The best shape of cluster for the infinite-U Hubbard model on the square lattice with diagonal bonds at n = 3/8

Spin-½ electrons move on an infinite two-dimensional lattice, and the operators c are projected so that no site is doubly occupied. The bond vectors, in the lattice basis, are of two types:
  α (sides): (1,0), (0,1), with t = −1
  β (diagonals): (1,1), (1,−1), with t = −0.5
Each site has eight bonds.

  H = −Σ_bonds t T_ij,

with T_ij = Σ_σ (c†_iσ c_jσ + h.c.) and n_i = n_i↑ + n_i↓. There are n = 3/8 electrons per site, and e is the ground-state energy per site.

Which of these clusters of five sites gives the highest lower bound on e? Sites are named by position, so 10 is the site at (1,0).
  (a) 00 02 11 21 30
  (b) 01 02 03 10 14
  (c) 01 02 03 10 21
  (d) 01 02 10 12 23
  (e) 01 02 11 20 22
  (f) 00 01 02 10 12
  (g) 01 02 10 11 21
  (h) 01 10 11 12 21
  (i) 00 01 02 10 11

Bounds are rounded outwards (lower ones down, upper ones up), and a tiny safety margin can shift even round values. Gaps come from the printed numbers.

Averaging a ground state over the lattice's symmetries keeps its energy and gives equivalent terms equal means. So if a cluster operator h has the same total coefficient, for each type of term, as one cell of H − μ Σ n_i, then e − 0.375μ = ⟨h⟩, which is at least the lowest level λ of h over all sectors of particle number and Sᶻ. Each bound has its own best μ, and a cluster's means refer to a mixture of the lowest states of h with the right density. A cell has two α bonds and two β bonds, so with the sites numbered as listed, equal weights are:
cluster | bonds | shape | weight of a bond (α, β) | of a site
(a) | α 34, β 13 23 45 | tree | 2, 2/3 | 1/5
(b) | α 12 23, β 14 35 | path | 1, 1 | 1/5
(c) | α 12 23, β 14 45 | path | 1, 1 | 1/5
(d) | α 12 24, β 13 14 45 | triangle, two dangling sites | 1, 2/3 | 1/5
(e) | α 12 13, β 23 34 35 | triangle, two dangling sites | 1, 2/3 | 1/5
(f) | α 12 14 23 35, β 24 25 | two triangles | 1/2, 1 | 1/5
(g) | α 12 14 34 45, β 13 24 35 | three triangles | 1/2, 2/3 | 1/5
(h) | α 13 23 34 35, β 12 14 25 45 | four triangles | 1/2, 1/2 | 1/5
(i) | α 12 14 23 25 45, β 15 24 35 | five triangles | 2/5, 2/3 | 1/5

Upper bounds come from trial states. Uncorrelated sites, filled at random, have energy 0. A Fermi sea with one fixed spin direction on each site (a net spin of 0.19 per site) gives e ≤ −0.7012. Separate strips holding 13/16 of the bonds, in matrix-product states of bond dimension 50, give e ≤ −0.6259. A gap is the distance from a lower bound to −0.7012, relative to the energy 0.7012 gained over the uncorrelated sites.

Each bound is at its best μ. N lists the particle numbers in one optimal mixture, with uncertified probabilities.
cluster | equal weights | optimized weights | gap | N | seconds
(a) | −2.1692 | −1.9344 | 176% | 1 (0.125), 2 (0.875) | <0.1
(b) | −1.9376 | −1.8701 | 167% | 1 (0.125), 2 (0.875) | <0.1
(c) | −1.9834 | −1.8755 | 167% | 1 (0.125), 2 (0.875) | <0.1
(d) | −1.7678 | −1.1251 | 60% | 0 (0.048), 1 (0.231), 2 (0.554), 3 (0.132), 4 (0.035) | <0.1
(e) | −1.7626 | −1.1251 | 60% | 0 (0.025), 1 (0.295), 2 (0.526), 3 (0.087), 4 (0.067) | <0.1
(f) | −1.2183 | −1.1251 | 60% | 0 (0.034), 1 (0.209), 2 (0.604), 3 (0.153) | <0.1
(g) | −1.2502 | −1.0999 | 57% | 1 (0.125), 2 (0.875) | <0.1
(h) | −1.2183 | −1.1161 | 59% | 1 (0.125), 2 (0.875) | <0.1
(i) | −1.0050 | −0.7501 | 7.0% | 0 (0.061), 1 (0.245), 2 (0.471), 3 (0.205), 4 (0.018) | <0.1

Cluster (i) is best either way. Reweighting helps (d) most, by 0.6427.

The weights of (a), at μ = −3.5, round to
  h = 2 T_34 + 0.7(T_13 + T_23)/2 + 0.3 T_45 + 0.18(n_1 + n_2)/2 + 1.71 n_3 + 1.52 n_4 + 0.09 n_5.
With 0, 1, 2, … electrons the lowest levels are about 0.00, −0.621, −0.622, −0.49, −0.17, 3.50. The proved minimum gives e ≥ −0.6220 − 3.5 × 0.375 = −1.9345. A separate certificate, not shown, has less rounded coefficients, and its own minimum over all particle numbers gives −1.9344.

The weights of (g), at μ = −2.35, round to
  h = 0.32 T_12 + 0.69 T_14 + 0.72 T_34 + 0.27 T_45 + 0.47 T_13 + 0.19 T_24 + 0.34 T_35 + 0.55 n_1 + 0.11 n_2 + 0.58 n_3 + 0.97 n_4 + 0.14 n_5.
The levels are about 0.00, −0.222, −0.222, −0.201, 0.24, 2.35. The proved minimum gives e ≥ −0.2222 − 2.35 × 0.375 ≥ −1.1035. A separate certificate with less rounded coefficients gives −1.0999.

For (i), at μ = −2, h is the sum over rows of the coefficient times the average of the operators.
operators | equal share | mean at equal shares (uncertified) | optimized coefficient, rounded
T_ij on α bonds, total 2:
  T_12 | 1/5 | −0.74 | 0.5
  T_14 | 1/5 | −0.21 | 0.5
  T_23 | 1/5 | −0.61 | 0
  T_25 | 1/5 | −0.01 | 0.5
  T_45 | 1/5 | −0.77 | 0.5
T_ij on β bonds, total 1:
  T_15 | 1/3 | 0.17 | 0.5
  T_24 | 1/3 | 0.07 | 0.5
  T_35 | 1/3 | −0.45 | 0
n_i, total 2:
  n_1 | 1/5 | 0.31 | 0.5
  n_2 | 1/5 | 0.47 | 0.5
  n_3 | 1/5 | 0.33 | 0
  n_4 | 1/5 | 0.37 | 0.5
  n_5 | 1/5 | 0.40 | 0.5
The levels are about 0.000, 0.000, 0.000, 0.000, 0.000, 2.00. The proved minimum gives e ≥ −0.0001 − 2 × 0.375 = −0.7501. Equal weights let ⟨T_25⟩ exceed ⟨T_45⟩ by 0.76, and the optimum brings both to about −0.28. Site 3 ends up unused.

The gap 0.0489 of (i) splits among the terms of H by the difference of their uncertified means:
term | coefficient per site | mean in the bound | in the best trial state | part of the gap
T_ij on α bonds | 2 | −0.2837 | −0.3462 | −0.125
T_ij on β bonds | 1 | −0.1826 | −0.0088 | 0.174

Two shapes can share H, each adding its own λ. Pairing (i) with (a), (b), (c), (d), (e), (f), (g) or (h) gains nothing at this precision.

Result: −0.7501 ≤ e ≤ −0.7012, a gap of 7.0%. The lower bound comes from cluster (i), as worked above.